Two biased qubits with XY exchange, and one mode with tilted coupling

With Pauli matrices X, Y, Z and an untruncated oscillator a, in units of a's quantum,
H = 0.25(X₁ + X₂) + 1.5Z₁ + 3Z₂ − 0.25(X₁X₂ + Y₁Y₂) + a†a + (0.5X₁ + 0.25(Z₁ + X₂) + 0.125Z₂)(a + a†).
Bound the ground energy E from below, by sums of squares and by constraints on the ground state's moments.

Bounds are rounded outwards (lower ones down, upper ones up). Gaps and percentages come from the printed numbers.

H is real. A Ritz state with up to 10 quanta gives E ≤ −4.88375598, which is S ≈ 0.349 below the uncoupled level at −4.535. Dropping the square A†A with A = 0.5X₁ + 0.25(Z₁ + X₂) + 0.125Z₂ + a leaves −0.390625 + 0.25(X₁ + X₂) + 1.5Z₁ + 3Z₂ − 0.5X₁X₂ − 0.125(X₁Z₂ + Z₁X₂) − 0.25Y₁Y₂ − 0.0625Z₁Z₂, so E ≥ −5.0408, a gap of 0.45 S.

Any other squares A†A may be dropped too, if what remains acts on the qubits alone. Letting A combine a, a† and qubit operators of the same symmetry gives −4.8876, closing 98% of that gap. Further terms in A, the best pair first, with the runners-up in brackets:
X₁a and X₁a†: −4.88395, 99.9% closed (in their place, the pair with X₁Z₂a would reach about −4.88397 and that with X₂a −4.88579).

Pruned and rounded, such a certificate is H = R + Σ Qᵢⱼvᵢ†vⱼ, with Q positive semidefinite and given by its lower triangle:
v = (X₁, iY₁, Z₁, X₂, iY₂, Z₂, a, a†),
Q = [0.713; −0.644, 0.642; −0.075, 0.161, 0.159; 0.248, −0.239, −0.064, 0.71; −0.224, 0.232, 0.085, −0.696, 0.688; 0.028, 0.009, 0.053, −0.036, 0.045, 0.025; 0.377, −0.131, 0.295, 0.158, −0.092, 0.134, 0.968; 0.123, −0.131, −0.045, 0.092, −0.092, −0.009, 0, 0.032].
Expanding reproduces H's terms with oscillators, here up to adjoints:
X₁a: 0.377 + 0.123 = 0.5
Z₁a: 0.295 − 0.045 = 0.25
X₂a: 0.158 + 0.092 = 0.25
Z₂a: 0.134 − 0.009 = 0.125
a†a: 0.968 + 0.032 = 1
iY₁a: 0.131 − 0.131 = 0
iY₂a: 0.092 − 0.092 = 0
What remains is R = −2.969 − 0.072X₁ + 0.212Z₁ + 0.16X₂ + 1.608Z₂ − 0.746X₁X₂ − 0.056X₁Z₂ − 0.714Y₁Y₂ + 0.128Z₁X₂ − 0.106Z₁Z₂, whose lowest eigenvalue gives E ≥ −4.896. This short version closes 92% of the first gap.

Allowing every A that is linear in the oscillator is the same as minimizing ⟨H⟩ over moments of degree 2 with all ⟨A†A⟩ ≥ 0, and gives −4.88375600. An eigenstate also has ⟨[H, O]⟩ = 0.
A ground state has ⟨O†[H, O]⟩ ≥ 0 as well, since O cannot lower its energy. One case limits the fourth moment:
O = a²: ⟨X₁a†²a + 0.5(Z₁a†²a + X₂a†²a) + 0.25Z₂a†²a + 2a†²a²⟩ ≤ 0.

In the table O runs over the products whose commutator fits the degree, and ⟨Oᵢ†[H, Oⱼ]⟩ is a positive matrix. A row keeps the bound from a subset of its constraints if that came out higher.
constraints | moments | lower bound | gap/S | time
degree 2: squares | 51 | −4.88375600 | 5.7e-8 | 10 ms
and [H, O] | 51 | −4.88375599 | 2.9e-8 | 10 ms
and O†[H, O] | 51 | −4.88375599* | 2.9e-8 | 30 ms
degree 4: squares alone | 125 | −4.88375600 | 5.7e-8 | 30 ms
and O†[H, O] for O = a² | 125 | −4.88375600 | 5.7e-8 | 30 ms
and [H, O] | 125 | −4.88375599* | 2.9e-8 | 40 ms
and O†[H, O] | 125 | −4.88375599* | 2.9e-8 | 0.1 s
*Proved, but the solver was too inaccurate to tell whether these constraints give more.
Squares of degree 4 alone gain nothing, as their quartic terms cannot cancel. The solver's residuals are bounded with the ground state's ‖aᵏψ‖ ≤ 1.125ᵏ, which follows from taking those powers for O. Maximizing ⟨H⟩ under the last row's constraints gives E ≤ −4.8837559 with no trial state.

With ⟨H⟩ held below the Ritz bound, the sixth row encloses these moments of the equal mixture of ground states:
moment | first row's optimum (uncertified) | proved
⟨X₁⟩ | −0.410 | [−0.4101, −0.4100]
⟨Z₁⟩ | −0.897 | [−0.8971, −0.8970]
⟨X₂⟩ | −0.198 | [−0.1985, −0.1984]
⟨Z₂⟩ | −0.977 | [−0.9774, −0.9773]
⟨X₁X₂⟩ | 0.089 | [0.0886, 0.0887]
⟨Y₁Y₂⟩ | 0.004 | [0.0044, 0.0045]
⟨X₁a⟩ | −0.324 | [−0.3243, −0.3242]
⟨Z₁a⟩ | −0.509 | [−0.5089, −0.5088]
⟨X₂a⟩ | −0.157 | [−0.1568, −0.1567]